Raising a lower bound for paired electrons, a few operators at a time: 12 electrons in 9 orbitals of fulminic acid with its N–O bond stretched to 2.60 Å

Fulminic acid (CHNO, SMILES C#[N+][O-]), with its N–O bond stretched from 1.18 to 2.60 Å. It lies along z. Bond lengths in Å: C–N 1.15. We keep 12 electrons in 9 localized RHF/6-31G orbitals, and freeze the other 10. Filled in the mean field: 1 = sp(N), 2 = s(O), 3 = πx(C–N), 4 = πy(C–N), 5 = px(O), 6 = py(O). Empty: 7 = πx*(C–N), 8 = πy*(C–N), 9 = pz(O).

We keep only the states in which every orbital is empty or holds a pair (seniority zero), so that each orbital is a pseudospin. Let b_p remove the pair from orbital p, and n_p = b_p†b_p. Operators on different orbitals commute, b_p b_p = 0 and b_p b_p† = 1 − n_p. Then H = Σ ε_p n_p + Σ_(p<q) [V_pq n_p n_q + K_pq (b_p†b_q + b_q†b_p)], where ε is the energy of a pair, V the repulsion of two pairs and K the exchange integral. It is defined by these rounded values, in millihartree, and any others are zero.
ε1 = −8540, ε2 = −11055, ε3 = −7273, ε4 = −7273, ε5 = −9724, ε6 = −9724, ε7 = −6538, ε8 = −6538, ε9 = −9849
V12 = 946, V13 = 1835, V14 = 1835, V15 = 931, V16 = 931, V17 = 1882, V18 = 1882, V19 = 1000, V23 = 680, V24 = 680, V25 = 2763, V26 = 2763, V27 = 675, V28 = 675, V29 = 2762, V34 = 1869, V35 = 675, V36 = 674, V37 = 1780, V38 = 1917, V39 = 715, V45 = 674, V46 = 675, V47 = 1917, V48 = 1780, V49 = 715, V56 = 2804, V57 = 670, V58 = 669, V59 = 2803, V67 = 669, V68 = 670, V69 = 2803, V78 = 2002, V79 = 712, V89 = 712
K12 = 1, K13 = 43, K14 = 43, K17 = 57, K18 = 57, K19 = 11, K25 = 157, K26 = 157, K29 = 156, K34 = 21, K37 = 161, K38 = 16, K39 = 1, K47 = 16, K48 = 161, K49 = 1, K56 = 40, K59 = 40, K69 = 40, K78 = 22, K79 = 1, K89 = 1

E₀ is the lowest energy of this H for 6 pairs. Leaving out states can only raise the energy, so a lower bound for this H is not one for the whole active space. ⟨H⟩ is linear in the moments, the expectation values of normal-ordered products. As H is real, we can take the state to be real, so that a product and its adjoint have the same moment. Minimizing ⟨H⟩ over all values of the moments that meet a chosen set of necessary conditions is a semidefinite program, and gives a lower bound (the moment or sum-of-squares hierarchy, or bootstrap).

The conditions that we impose are:
- Products of occupations have the moments of some probability distribution over determinants with 6 pairs. Any other moment has the box bounds ±0.5.
- The square O†O has ⟨O†O⟩ ≥ 0 for every real combination O of the operators in a chosen basis, so that their moment matrix ⟨A†B⟩ is positive semidefinite. The basis can hold products of b, b† and n on up to two orbitals. The matrix has a block for each change in the number of pairs: b (with nb), b† (with nb†), b†b (with 1, n and nn), bb and b†b†. A moment enters the program when it first appears in H or in a condition, so a larger basis can bring new unknowns. So we test a candidate on the known part of its matrix, leaving out the operators whose products with it are new moments.

This H is small enough to diagonalize, so we do that first. To make a trial state, we take the main kets of the exact lowest state, and optimize and round their amplitudes. This trial state, which we don't normalize, gives an upper bound. Its kets list the orbitals that hold a pair.
ψ = 100|1 2 3 4 5 6⟩ − 37|1 2 3 4 5 9⟩ − 37|1 2 3 4 6 9⟩ − 19|1 2 4 5 6 7⟩ − 19|1 2 3 5 6 8⟩ + 7|1 2 4 5 7 9⟩ + 7|1 2 4 6 7 9⟩ + 7|1 2 3 5 8 9⟩ + 7|1 2 3 6 8 9⟩ − 4|2 3 4 5 6 7⟩ − 4|2 3 4 5 6 8⟩ + 3|1 2 5 6 7 8⟩ − 3|1 3 4 5 6 9⟩ + |2 3 4 5 7 9⟩ + |2 3 4 6 7 9⟩ + |2 3 4 5 8 9⟩ + |2 3 4 6 8 9⟩ − |1 2 5 7 8 9⟩ − |1 2 6 7 8 9⟩
Its energy is U ≈ −32952.144, and its correlation energy, counted from its first ket, is 98. The orbitals hold 1.99, 2.00, 1.93, 1.93, 1.79, 1.79, 0.07, 0.07 and 0.43 electrons. By the gap we mean U minus the lower bound, and by a gain or loss a rise or fall of the lower bound. We also use E₀ to judge our progress and decide when to stop.

We start with these operators in the basis:
Block b†: b1†, b2†, b3†, b4†, b5†, b6†, b7†, b8†, b9†
The bound is then −32978.84.

At each step we look for single operators or small groups that would rule out the current minimizer, and shortlist them, mainly by cheap estimates that use ψ. We try each candidate by solving again, and keep the one that raises the bound most per operator. Those that we show or work through are picked afterwards: the winner, and a sample that favours large gains and violations. Choices are made before rounding, and ties or very near ties are broken arbitrarily. Gains, losses and computed bounds follow from the rounded gaps, so a very small gain or loss shows as zero. Moments, matrix entries, weights and other diagnostics are each rounded from unrounded values, so they can disagree in the last digits, or show as zero when small. Numbers are computed in floating point unless they are called proved. Proved bounds are rounded outwards, and the windows between them come from the printed numbers, as do percentages. By the minimizer we mean the optimal moments, taken near their analytic centre if they aren't unique.

The dual solution is a certificate: it writes ⟨H⟩ as the bound plus nonnegative terms, such as weighted squares. A term's slack is its value in ψ, so the slacks add up to the gap and show where the bound, or ψ, falls short. In a tight certificate, an operator's square can therefore have a large weight only if the operator nearly annihilates ψ. A certificate's split into squares isn't unique, so squares that we quote in different places can come from different splits. In tables, O combines the new operators, and perhaps some already in the basis, so that its square has a negative average at the minimizer.

Step 1. The gap is 26.70. We try 28 candidates, and show 7.
Terms with most slack, taking at most one from each block: 28(0.5 + ⟨b7†b8⟩) has 14; 137⟨n1n2n4n5n6n7⟩ has 3.6; 137⟨n1n2n3n5n6n8⟩ has 3.6.
The off-diagonal moments that lower the minimizer's energy most, relative to ψ, are ⟨b7†b8⟩ = −0.5 (0.00 in ψ; coefficient 44 in ⟨H⟩, counting every term with this moment), ⟨b3†b7⟩ = −0.205 (−0.182 in ψ; coefficient 322 in ⟨H⟩), ⟨b4†b8⟩ = −0.205 (−0.182 in ψ; coefficient 322 in ⟨H⟩) and ⟨b7†b9⟩ = −0.42 (0.00 in ψ; coefficient 2 in ⟨H⟩).
add | O | ⟨O†O⟩ | in ψ | gain
n7, b7†b8 | n7 + b7†b8 | −0.91 | 0.073 | 12.64
b8†b7, n8 | b8†b7 + n8 | −0.91 | 0.073 | 12.64
b7, b8, b9 | b7 + b8 + 0.8 b9 | −2.1 | 0.21 | 13.33
n8b4† | n8b4† + 0.2 b8† | −0.044 | 0.0002 | 4.87
n8b5† | n8b5† − 0.2 b8† | −0.024 | 0.042 | 0.05
n7b8† | n7b8† + 0.4 b7† | −0.20 | 0.19 | 7.79
n7b8†, n8b7† | n7b8† + n8b7† | −0.91 | 0.072 | 12.64
We keep n7b8†.

If a square averages to −v at the minimizer, forcing it up to zero should raise the bound by about kv²/2, where k is its stiffness. A new operator often gains more than that, since it allows other squares too. One extra solve gives the stiffness of every square: 1/k = gᵀ(∇²Φ)⁻¹g, where g is the gradient of that average with respect to the independent moments, and Φ = −μ Σ log det is the interior-point solver's barrier, summed over the blocks and scalar inequalities, at the central path's point with μ = gap/200. These estimates can be a poor guide, so we leave them out at steps where box bounds account for much of the gap, and out of a step's table, or its set of worked examples, if that has an estimate far above the gap.

Step 2. The gap is 18.91. We try 29 candidates, and show 12.
Terms with most slack: the square of b3† + 0.95 b4† + 0.73 n7b8† + 0.52 b1† + … with weight 83 has 6.5; 194⟨n1n2n3n5n6n8⟩ has 5.1.
(a) The minimizer has ⟨b6†b8⟩ = 0.18 (0.00 in ψ; coefficient 0 in ⟨H⟩), ⟨n7b6†b8⟩ = −0.044 (0.00 in ψ; coefficient 0 in ⟨H⟩), ⟨n7⟩ = 0.06, ⟨n8⟩ = 0.045, ⟨n6n8⟩ = 0.045 and ⟨n7n8⟩ = 0. For O = n8b6† + 0.5 n7b8† − 0.2 b8†,
⟨O†O⟩ = [⟨n8⟩ − ⟨n6n8⟩] + 0.25[⟨n7⟩ − ⟨n7n8⟩] + 0.04[1 − ⟨n8⟩] + ⟨n7b6†b8⟩ − 0.4⟨b6†b8⟩ − 0.2[⟨n7⟩ − ⟨n7n8⟩] = 0.000 + 0.015 + 0.038 − 0.044 − 0.072 − 0.012 = −0.075, against 0.044 in ψ.
Adding n8b6† would bring in 7 new moments, and give the enlarged matrix the lowest eigenvalue −0.078, whose eigenvector's square has stiffness 47, which suggests a gain of 0.14. It gains 0.19.
(b) The minimizer has ⟨b8†b9⟩ = −0.5 (0.00 in ψ; coefficient 2 in ⟨H⟩) and ⟨n8n9⟩ = 0. For O = n8b9† + 0.4 b8†,
⟨O†O⟩ = [⟨n8⟩ − ⟨n8n9⟩] + 0.16[1 − ⟨n8⟩] + 0.8⟨b8†b9⟩ = 0.05 + 0.15 − 0.40 = −0.20, against 0.18 in ψ.
Adding n8b9† would bring in 7 new moments, and give eigenvalue −0.28 and stiffness 3.1, so we expect 0.12. It gains 0.47. The new minimizer satisfies this square mainly by moving ⟨b8†b9⟩ from −0.5 to −0.13.
(c) The minimizer has ⟨n4n7⟩ = 0.002 (0.035 in ψ), ⟨b4†b8⟩ = −0.23 (−0.18 in ψ; coefficient 322 in ⟨H⟩), ⟨n7⟩ = 0.055 (0.036 in ψ), ⟨n4⟩ = 0.946 and ⟨n7b4†b8⟩ = −0.01. For O = b4† − 0.6 n7b4† + 0.2 b8†,
⟨O†O⟩ = [1 − ⟨n4⟩] + 0.36[⟨n7⟩ − ⟨n4n7⟩] + 0.04[1 − ⟨n8⟩] − 1.2[⟨n7⟩ − ⟨n4n7⟩] + 0.4⟨b4†b8⟩ − 0.24⟨n7b4†b8⟩ = 0.054 + 0.019 + 0.038 − 0.064 − 0.092 + 0.002 = −0.043, against 0.0008 in ψ.
Adding n7b4† would bring in 6 new moments, and give eigenvalue −0.031 and stiffness 23000, so we expect 11. It gains 9.65.
Gains from other candidates: b7†b3, n7 and b7†b8 → 5.85; n7 and b7†b8 → 4.85; n7, b7†b8 and b7†b9 → 5.40; b7 and b8 → 4.85; n7b3† → 3.35; n9b3† → 0.02; n8b4† → 9.68; n8b7† → 4.85; b4†b7† and b7†b8† → 9.65.
We keep n8b4†. To see why n8b4† and b8† go together, note that n8b4†|1 2 3 5 6 8⟩ = b8†|1 2 3 4 5 6⟩. These kets have amplitudes −19 and 100 in ψ, so they cancel in n8b4† + 0.19 b8†. Its square averages to 0.00011 in ψ, against 0.034 for n8b4† alone. The new certificate has n8b4† in the square of n8b4† + 0.19 b8† − 0.11 n7b8†, with weight 274, and its cross terms with n8b4† supply 102 of the coefficient 322 of ⟨b4†b8⟩ in ⟨H⟩.

Step 3. The gap is 9.23. We try 29 candidates, and show 7.
Terms with most slack: the square of n7b8† + 0.57 b3† + 0.48 b4† + 0.47 b1† + … with weight 130 has 7.0.
The minimizer has ⟨n7⟩ = 0.010 (0.036 in ψ), ⟨b3†b7⟩ = −0.22 (−0.18 in ψ; coefficient 322 in ⟨H⟩) and ⟨n3n7⟩ = 0.002. For O = n7b3† + 0.2 b7†,
⟨O†O⟩ = [⟨n7⟩ − ⟨n3n7⟩] + 0.04[1 − ⟨n7⟩] + 0.4⟨b3†b7⟩ = 0.008 + 0.040 − 0.088 = −0.040, against 0.0002 in ψ.
Adding n7b3† would bring in 7 new moments, and give eigenvalue −0.062 and stiffness 1700, so we expect 3.3. It gains 1.85.
Other candidates:
add | lowest eigenvector of the enlarged matrix | eigenvalue −v | eigenvector's square in ψ | k | kv²/2 | gain
n3, b3†b7 | b3†b7 + 0.2 n3 | −0.041 | 0.0012 | 3500 | 2.9 | 1.84
n7, b7†b8, b7†b9 | 0.6 b7†b9 + 0.5 n7 + 0.5 b7†b8 | −0.68 | 0.11 | 4.4 | 1.0 | 1.88
b3, b7 | b7 + 0.2 b3 | −0.039 | 0.0025 | 3500 | 2.7 | 1.70
b3, b7, b8 | 0.9 b7 + 0.5 b8 + 0.2 b3 | −0.092 | 0.011 | 700 | 3.0 | 7.06
n9b4† | 0.9 n9b4† + 0.2 n8b4† + 0.2 b4† − 0.2 b9† | −0.017 | 0.039 | 150 | 0.02 | 0.02
n7b9† | 0.8 n7b9† + 0.5 b7† + 0.3 b9† + 0.1 b8† + … | −0.25 | 0.30 | 4.4 | 0.14 | 0.25
We keep b3, b7 and b8. Note that b7|1 2 4 5 6 7⟩ = b3|1 2 3 4 5 6⟩. These kets have amplitudes −19 and 100 in ψ, so they cancel in b7 + 0.19 b3. Its square averages to 0.0015 in ψ, against 0.036 for b7 alone. The new certificate has b3 in the square of b7 + 0.19 b3 + 0.11 b8, with weight 134, and its cross terms with b3 supply 50 of the coefficient 322 of ⟨b3†b7⟩ in ⟨H⟩.

Step 4. The gap is 2.167. We try 29 candidates, and show 8.
Terms with most slack: the square of b1† + 0.46 b4† + 0.34 b3† + 0.15 b8† + … with weight 741 has 0.6; 0.64(0.5 + ⟨b8†b9⟩) has 0.32.
Off the diagonal, the energy is lowered most by ⟨b7†b9⟩ = −0.5 (0.00 in ψ; coefficient 2 in ⟨H⟩), ⟨b8†b9⟩ = −0.5 (0.00 in ψ; coefficient 2 in ⟨H⟩), ⟨b4†b7⟩ = −0.016 (0.000 in ψ; coefficient 32 in ⟨H⟩) and ⟨b1†b8⟩ = −0.0373 (−0.0346 in ψ; coefficient 114 in ⟨H⟩).
The minimizer has ⟨n8b4†b9⟩ = 0.09 (0.00 in ψ; coefficient 0 in ⟨H⟩), ⟨n9⟩ = 0.21, ⟨n4n8⟩ = 0.00 and ⟨n4n9⟩ = 0.21. For O = b4†b9 − n4n8,
⟨O†O⟩ = [⟨n9⟩ − ⟨n4n9⟩] + ⟨n4n8⟩ − 2⟨n8b4†b9⟩ = 0.000 + 0.000 − 0.180 = −0.180, against 0.009 in ψ.
Adding b4†b9 and n4n8 gains 0.310.
Other candidates:
add | O | ⟨O†O⟩ | in ψ | gain
b9 | b7 + 0.8 b9 | −0.63 | 0.17 | 0.584
n8b5† | n8b5† − 0.2 b8† | −0.035 | 0.042 | 0.065
n7b9† | n7b9† + 0.4 b7† | −0.21 | 0.18 | 0.206
n7b9†, n9b7† | n7b9† + 0.8 n9b7† | −0.63 | 0.16 | 0.265
n8b9† | n8b9† + 0.4 b8† | −0.21 | 0.18 | 0.199
n9b8† | n9b8† + 0.6 b9† | −0.10 | 0.49 | 0.073
b4b8, b8b9 | b4b8 − b8b9 | −0.18 | 0.009 | 0.307
We keep b9. The new certificate has b9 in the square of b7 + 0.98 b8 + 0.37 b9 + 0.2 b3, with weight 0.90, and its cross terms with b9 supply 0.65 of the coefficient 2 of ⟨b7†b9⟩ in ⟨H⟩.

Step 5. The gap is 1.583. We try 31 candidates, and show 7.
Slack in each block or other part of the certificate, leaving out any that rounds to zero: determinants 0.30, b 0.35, b† 0.93.
Off the diagonal, the energy is lowered most by ⟨b1†b7⟩ = −0.042 (−0.035 in ψ; coefficient 114 in ⟨H⟩), ⟨b1†b8⟩ = −0.041 (−0.035 in ψ; coefficient 114 in ⟨H⟩), ⟨b4†b7⟩ = −0.017 (0.000 in ψ; coefficient 32 in ⟨H⟩) and ⟨b3†b8⟩ = −0.009 (0.000 in ψ; coefficient 32 in ⟨H⟩).
The minimizer has ⟨n1n7⟩ = 0.030 (0.034 in ψ). For A = b1†, B = n7b1† and C = b8†,
⟨A†A⟩ = 1 − ⟨n1⟩ = 0.0037
⟨A†B⟩ = ⟨n7⟩ − ⟨n1n7⟩ = 0.0037, ⟨B†B⟩ = ⟨n7⟩ − ⟨n1n7⟩ = 0.0037
⟨A†C⟩ = ⟨b1†b8⟩ = −0.041, ⟨B†C⟩ = ⟨n7b1†b8⟩ = −0.002, ⟨C†C⟩ = 1 − ⟨n8⟩ = 0.96
So O = A − 0.8B + 0.04C has ⟨O†O⟩ = −0.0015, against 0.00014 in ψ.
Adding n7b1† would bring in 7 new moments, and give eigenvalue −0.0010 and stiffness 520000, so we expect 0.26. It gains 0.194.
Other candidates:
add | eigenvector | −v | in ψ | k | kv²/2 | gain
b1 | 0.7 b7 + 0.7 b8 + 0.2 b9 + 0.06 b1 + … | −0.0032 | 0.028 | 590 | 0.003 | 0.251
b4 | 0.9 b8 + 0.3 b9 + 0.2 b4 + 0.1 b7 + … | −0.027 | 0.025 | 140 | 0.051 | 0.191
n8b1† | 0.9 n8b1† + 0.4 b1† − 0.1 b4† + 0.03 b8† + … | −0.0025 | 0.00042 | 30000 | 0.094 | 0.069
n7b3† | 0.8 n7b3† + 0.5 b3† + 0.2 b7† + … | −0.0055 | 0.00024 | 29000 | 0.44 | 0.239
n8b9† | 0.7 n8b9† − 0.7 n7b8† + 0.09 b8† + … | −0.0081 | 0.035 | 0.73 | <0.001 | 0.000
b1†b7†, b7†b8† | b1†b7† + 0.04 b7†b8† | −0.0017 | 0.00005 | 190000 | 0.27 | 0.194
We keep b1.

Step 6. The gap is 1.332. We try 31 candidates, and show 8.
The minimizer has ⟨n7b4†b8⟩ = −0.0067 (−0.0052 in ψ; coefficient 0 in ⟨H⟩), ⟨n7n8⟩ = 0 (0.0008 in ψ), ⟨n4n7⟩ = 0.0352 (0.0348 in ψ), ⟨n7⟩ = 0.0356, ⟨n8⟩ = 0.0361, ⟨n4n8⟩ = 0.0021, ⟨b4†b8⟩ = −0.181 and ⟨n4n7n8⟩ = 0. For O = n7b4† + 0.7 n8b4† + 0.2 n7b8† + 0.13 b8†,
⟨O†O⟩ = [⟨n7⟩ − ⟨n4n7⟩] + 0.49[⟨n8⟩ − ⟨n4n8⟩] + 0.04[⟨n7⟩ − ⟨n7n8⟩] + 0.0169[1 − ⟨n8⟩] + 1.4[⟨n7n8⟩ − ⟨n4n7n8⟩] + 0.94⟨n7b4†b8⟩ + 0.182⟨b4†b8⟩ + 0.052[⟨n7⟩ − ⟨n7n8⟩] = 0.0348 (diagonal) − 0.0374 (cross terms) = −0.0026, against 0.00032 in ψ.
Adding n7b4† would bring in 6 new moments, and give eigenvalue −0.0024 and stiffness 11000, so we expect 0.032. It gains 0.042.
Other candidates:
add | eigenvector | −v | in ψ | k | kv²/2 | gain
n3, b3†b7 | b3†b7 + 0.2 n3 | −0.0018 | 0.00015 | 100000 | 0.16 | 0.097
b4 | 0.9 b8 + 0.3 b9 + 0.2 b4 + 0.1 b7 + … | −0.027 | 0.022 | 170 | 0.062 | 0.207
b5 | 0.9 b8 + 0.5 b9 + 0.1 b5 − 0.09 b7 + … | −0.010 | 0.056 | 81 | 0.004 | 0.008
b6 | 0.9 b8 + 0.5 b9 + 0.1 b6 − 0.09 b7 + … | −0.010 | 0.056 | 81 | 0.004 | 0.008
n8b4, n8b9 | 0.7 n8b4 − 0.7 n8b9 − 0.2 b8 − 0.1 b9 | −0.016 | 0.010 | 280 | 0.036 | 0.038
n7b1† | 0.8 b1† − 0.5 n7b1† + 0.04 b8† + … | −0.0010 | 0.00005 | 520000 | 0.26 | 0.189
b1†b7†, b7†b8† | b1†b7† + 0.04 b7†b8† | −0.0017 | 0.00005 | 200000 | 0.29 | 0.189
We keep b4. Note that b8|1 2 3 5 6 8⟩ = b4|1 2 3 4 5 6⟩. These kets have amplitudes −19 and 100 in ψ, so they cancel in b8 + 0.19 b4. Its square averages to 0.0015 in ψ, against 0.036 for b8 alone. The new certificate has b4 in the square of b7 + 0.36 b8 + 0.19 b3 + 0.08 b4 + …, with weight 58, and its cross terms with b4 supply 9.0 of the coefficient 32 of ⟨b4†b7⟩ in ⟨H⟩.

Step 7. The gap is 1.125. We try 31 candidates, and show 9.
Terms with most slack: the square of b1† + 0.45 b3† + 0.28 b4† + 0.13 b7† + … with weight 789 has 0.45; 164⟨n2n3n4n5n6n8⟩ has 0.19.
Off the diagonal, the energy is lowered most by ⟨b1†b8⟩ = −0.042 (−0.035 in ψ; coefficient 114 in ⟨H⟩), ⟨b1†b7⟩ = −0.0380 (−0.0346 in ψ; coefficient 114 in ⟨H⟩), ⟨b4†b7⟩ = −0.011 (0.000 in ψ; coefficient 32 in ⟨H⟩) and ⟨b3†b8⟩ = −0.011 (0.000 in ψ; coefficient 32 in ⟨H⟩).
The minimizer has ⟨n7b8†b9⟩ = −0.065 (0.00 in ψ; coefficient 0 in ⟨H⟩), ⟨n7⟩ = 0.035, ⟨n8⟩ = 0.036, ⟨n7n8⟩ = 0 and ⟨n8n9⟩ = 0. For O = n7b8† + n8b9†,
⟨O†O⟩ = [⟨n7⟩ − ⟨n7n8⟩] + [⟨n8⟩ − ⟨n8n9⟩] + 2⟨n7b8†b9⟩ = 0.035 + 0.036 − 0.130 = −0.059, against 0.063 in ψ.
Adding n8b9† would bring in 6 new moments, and give eigenvalue −0.030 and stiffness 0.47, so we expect less than 0.001. It gains 0.000. The new minimizer satisfies this square mainly by moving ⟨n7b8†b9⟩ from −0.065 to −0.035.
Other candidates:
add | eigenvector | −v | in ψ | k | kv²/2 | gain
n3, b3†b7 | b3†b7 + 0.2 n3 | −0.0020 | 0.00015 | 210000 | 0.42 | 0.248
n3b7 | 0.8 b7 − 0.6 n3b7 + 0.1 b3 | −0.0011 | 0.00015 | 570000 | 0.34 | 0.248
n7b8, n7b9 | 0.7 n7b9 + 0.6 n7b8 + 0.4 b8 + 0.1 b9 + … | −0.088 | 0.014 | 0.22 | 0.001 | 0.057
n7b9 | 0.8 n7b9 + 0.6 b8 − 0.04 b7 + … | −0.047 | 0.018 | 0.54 | 0.001 | 0.000
n7b3† | 0.8 n7b3† + 0.5 b3† + 0.2 b7† + … | −0.0032 | 0.00024 | 85000 | 0.44 | 0.256
n8b6† | 0.9 n8b6† − 0.5 n7b8† + 0.1 b6† + … | −0.013 | 0.012 | 4.3 | <0.001 | 0.000
n7b9† | 0.7 n7b9† + 0.7 n7b8† + 0.03 b9† + … | −0.032 | 0.035 | 0.44 | <0.001 | 0.000
b1†b7†, b7†b8† | b1†b7† + 0.04 b7†b8† | −0.0018 | 0.00007 | 180000 | 0.29 | 0.196
We keep n7b3†. Note that n7b3†|1 2 4 5 6 7⟩ = b7†|1 2 3 4 5 6⟩. These kets have amplitudes −19 and 100 in ψ, so they cancel in n7b3† + 0.19 b7†. Its square averages to 0.00011 in ψ, against 0.034 for n7b3† alone. The new certificate has n7b3† in the square of n7b3† − 0.32 b3† + 0.13 b7† + …, with weight 388, and its cross terms with n7b3† supply 99 of the coefficient 322 of ⟨b3†b7⟩ in ⟨H⟩.

With 9 operators added, the bound is −32953.013 and the gap is 0.869. We stop here, because little is left to gain in this way.

To see which of the first 6 choices still matter, we take each out of the final basis in turn:
operators | gain when added | loss if removed now
n7b8† | 7.79 | 0.000
n8b4† | 9.68 | 0.256
b3, b7, b8 | 7.06 | 6.51
b9 | 0.584 | 0.752
b1 | 0.251 | 0.085
b4 | 0.207 | 0.357

For a proof in whole numbers, we take the conditions that we chose, and leave out operators or split blocks wherever that loses little. We then search for whole numbers near their sum-of-squares certificate for 100⟨H⟩, by lattice reduction and simulated annealing, having found nothing good enough for 10⟨H⟩, 20⟨H⟩ or 40⟨H⟩. Each Gram matrix Z below is given by its lower triangle. It is positive semidefinite, since in Gaussian elimination every pivot is positive, and so Σ Z_AB ⟨A†B⟩ ≥ 0.

b8: 2089
b7: 1605 1807
b3: 336 367 75
b4: 394 312 65 75
b1: 125 106 22 24 8
b9: 39 39 8 7 2 2
Pivots: 2089, 574, 0.31, 0.48, 0.20, 0.38

b2†: 142898
b1†: 100 121799
b3†: 0 4278 62767
b4†: 0 4276 2035 62702
n7b3†: 0 0 −1489 0 23160
n8b4†: 0 0 0 −1577 0 23117
b6†: 15700 0 0 0 0 0 5687
b5†: 15700 0 0 0 0 0 4000 5686
b9†: 15600 1098 92 93 0 0 4000 4000 3389
b7†: 0 5594 11673 1288 4060 0 0 0 61 3181
b8†: 0 5575 1264 11648 0 4058 0 0 61 595 3179
Pivots: 142898, 121799, 62617, 62495, 23125, 23077, 3962, 2655, 0.12, 0.04, 0.02

Subtract the averages of all these from 100⟨H⟩. For example, these coefficients of 100⟨H⟩ split as follows:
⟨b1†b7⟩: 11400 = 212 (b) + 11188 (b†)
⟨b1†b8⟩: 11400 = 250 (b) + 11150 (b†)
⟨b2†b5⟩: 31400 = 31400 (b†)
⟨b2†b9⟩: 31200 = 31200 (b†)
⟨b3†b7⟩: 32200 = 734 (b) + 31466 (b†)
⟨b4†b8⟩: 32200 = 788 (b) + 31412 (b†)
⟨b5†b6⟩: 8000 = 8000 (b†)
⟨b5†b9⟩: 8000 = 8000 (b†)
⟨b6†b9⟩: 8000 = 8000 (b†)
The part of the remainder that has only occupations is −411288 − 732209⟨n1⟩ − 962602⟨n2⟩ − 664608⟨n3⟩ − 664673⟨n4⟩ − 966714⟨n5⟩ − 966713⟨n6⟩ − 672608⟨n7⟩ − 672673⟨n8⟩ − 981513⟨n9⟩ + 94600⟨n1n2⟩ + 183500⟨n1n3⟩ + 183500⟨n1n4⟩ + 93100⟨n1n5⟩ + 93100⟨n1n6⟩ + 188200⟨n1n7⟩ + 188200⟨n1n8⟩ + 100000⟨n1n9⟩ + 68000⟨n2n3⟩ + 68000⟨n2n4⟩ + 276300⟨n2n5⟩ + 276300⟨n2n6⟩ + 67500⟨n2n7⟩ + 67500⟨n2n8⟩ + 276200⟨n2n9⟩ + 186900⟨n3n4⟩ + 67500⟨n3n5⟩ + 67400⟨n3n6⟩ + 198182⟨n3n7⟩ + 191700⟨n3n8⟩ + 71500⟨n3n9⟩ + 67400⟨n4n5⟩ + 67500⟨n4n6⟩ + 191700⟨n4n7⟩ + 197963⟨n4n8⟩ + 71500⟨n4n9⟩ + 280400⟨n5n6⟩ + 67000⟨n5n7⟩ + 66900⟨n5n8⟩ + 280300⟨n5n9⟩ + 66900⟨n6n7⟩ + 67000⟨n6n8⟩ + 280300⟨n6n9⟩ + 200200⟨n7n8⟩ + 71200⟨n7n9⟩ + 71200⟨n8n9⟩.
Its lowest values on determinants are −3295307 on n1n2n3n4n5n6, −3295307 on n1n2n4n5n6n7, −3295307 on n1n2n3n5n6n8, −3295307 on n1n2n3n4n5n9, −3295306 on n1n2n3n4n6n9 and −3295208 on n2n3n4n5n8n9.
Every other moment cancels.
So E₀ ≥ −3295307/100. The computed bound was −32953.013, so this shorter proof gives up 0.057.

With the trial state, we have proved −32953.070 ≤ E₀ ≤ −32952.144, a window of 0.926, or 0.94% of ψ's correlation energy. Our earlier diagonalization gave E₀ ≈ −32952.807, so the lower bound is off by 0.263 and the upper by 0.663.